Squares of spin sums for a Heisenberg magnet on a sawtooth ring of three triangles

Site i has spin sᵢ and spin vector Sᵢ (ħ = 1). Enclose the lowest eigenvalue E₀ of
  (a) H = S₁·S₂ + S₁·S₃ + S₁·S₅ + S₁·S₆ + S₂·S₃ + S₃·S₄ + S₃·S₅ + S₄·S₅ + S₅·S₆, with all spins 7/2
  (b) H = 3S₁·S₂ + 3S₁·S₃ + 2S₁·S₅ + S₁·S₆ + 3S₂·S₃ + S₃·S₄ + 2S₃·S₅ + S₄·S₅ + S₅·S₆, with spin 1 on sites 1, 3 and 5; 7/2 on sites 2, 4 and 6

Bounds are rounded outwards (lower ones down, upper ones up). Percentages come from the rounded numbers as printed, and those for product states are rounded up.

(a) Each Sᵢ² is a number, so any diagonal may be added to the matrix of couplings. The diagonal (2, 1, 2, 1, 2, 1) makes it positive semidefinite:
  2H + 2S₁² + S₂² + 2S₃² + S₄² + 2S₅² + S₆² = (S₁ + S₂ + S₃)² + (S₁ + S₅ + S₆)² + (S₃ + S₄ + S₅)².
So E₀ ≥ −[2·(63/4) + 63/4 + 2·(63/4) + 63/4 + 2·(63/4) + 63/4]/2 = −567/8 = −70.875. Not every square can vanish:
  (S₁ + S₂ + S₃)² ≥ 3/4, as its spin is at least 1/2.
  (S₁ + S₅ + S₆)² ≥ 3/4, as its spin is at least 1/2.
  (S₃ + S₄ + S₅)² ≥ 3/4, as its spin is at least 1/2.
This adds [3/4 + 3/4 + 3/4]/2, and E₀ ≥ −279/4 = −69.75.

For an upper bound, take coherent spins in a plane, with sites 1 to 6 at 0°, 240°, 120°, 0°, 240°, 120°. Each bond gives its coupling times sᵢsⱼ times a cosine. Leaving out any zeros, ⟨H⟩ = (49/4)·(−1/2) + (49/4)·(−1/2) + (49/4)·(−1/2) + (49/4)·(−1/2) + (49/4)·(−1/2) + (49/4)·(−1/2) + (49/4)·(−1/2) + (49/4)·(−1/2) + (49/4)·(−1/2) = −441/8 = −55.125. For classical vectors of lengths sᵢ the same identity gives H ≥ −441/8, so this is a classical ground state.

Hence −69.75 ≤ E₀ ≤ −55.125, a gap of 27% of the trial energy's depth below the spectrum's mean (at 0).

(b) The diagonal (7, 5/2, 7, 1/2, 4, 1/2) makes the couplings positive semidefinite:
  2H + 7S₁² + (5/2)S₂² + 7S₃² + (1/2)S₄² + 4S₅² + (1/2)S₆² = (1/2)(2S₃ + S₄ + 2S₅)² + (1/2)(2S₁ + 2S₅ + S₆)² + (1/5)(5S₁ + 3S₂ + 3S₃)² + (1/70)(7S₂ + 12S₃)² + (8/7)S₃².
So E₀ ≥ −[7·2 + (5/2)·(63/4) + 7·2 + (1/2)·(63/4) + 4·2 + (1/2)·(63/4)]/2 = −729/16 = −45.5625. Also
  (2S₃ + S₄ + 2S₅)² ≥ 15/4. With A = S₃ + S₅ and B = S₄ it equals 2(A + B)² + 2A² − B², which is least when A + B, A and B have the spins 3/2, 2 and 7/2.
  (2S₁ + 2S₅ + S₆)² ≥ 15/4. With A = S₁ + S₅ and B = S₆ it equals 2(A + B)² + 2A² − B², which is least when the spins are 3/2, 2 and 7/2.
  (5S₁ + 3S₂ + 3S₃)² ≥ 95/4. With A = S₁ and B = S₂ + S₃ it equals 15(A + B)² + 10A² − 6B², which is least when the spins are 3/2, 1 and 5/2.
  (7S₂ + 12S₃)² ≥ 1215/4. With A = S₂ and B = S₃ it equals 84(A + B)² − 35A² + 60B², which is least when the spins are 5/2, 7/2 and 1.
  S₃² ≥ 2, as its spin is at least 1.
This adds [(1/2)·(15/4) + (1/2)·(15/4) + (1/5)·(95/4) + (1/70)·(1215/4) + (8/7)·2]/2, and E₀ ≥ −38.

For an upper bound, take coherent spins in a plane, with sites 1 to 6 at 0°, 180°, 0°, 210°, 60°, 210°. Then ⟨H⟩ = (21/2)·(−1) + 3 + 2·(1/2) + (7/2)·(−√3/2) + (21/2)·(−1) + (7/2)·(−√3/2) + 2·(1/2) + (7/2)·(−√3/2) + (7/2)·(−√3/2) = −16 − 7√3 ≤ −28.1243. For classical vectors the same identity gives H ≥ −487/16, so no product state is more than 8.3% deeper.

To do better, take the state with
  S₂ and S₁ + S₃ (spin 2) coupled to spin 3/2 up, with scalar product −9 and ⟨S₁ᶻ⟩ = ⟨S₃ᶻ⟩ = −3/5, ⟨S₂ᶻ⟩ = 27/10
  S₄ + S₆ (spin 7) and S₅ coupled to spin 6 up, with scalar product −8 and ⟨S₄ᶻ⟩ = ⟨S₆ᶻ⟩ = 24/7, ⟨S₅ᶻ⟩ = −6/7
In a group of sites at its largest spin p, Sᵢ acts as sᵢ/p times the group's spin, and an inner bond gives sᵢsⱼ. The moments follow from a rule: if spins p and q are coupled to total spin S with Sᶻ = S, the first has the mean z component [S(S+1) + p(p+1) − q(q+1)]/(2S + 2). A bond between separate factors of the state gives ⟨Sᵢᶻ⟩⟨Sⱼᶻ⟩. This gives ⟨H⟩ = 3·(−9/2) + 3 + 2·(−3/5)·(−6/7) + (−3/5)·(24/7) + 3·(−9/2) + (−3/5)·(24/7) + 2·(−3/5)·(−6/7) − 4 − 4 = −1192/35 ≤ −34.0571.

Hence −38 ≤ E₀ ≤ −34.0571, a gap of 12% of the trial energy's depth below the spectrum's mean (at 0). Numerically (uncertified) E₀ ≈ −35.1268, so the lower bound has 73% of the slack.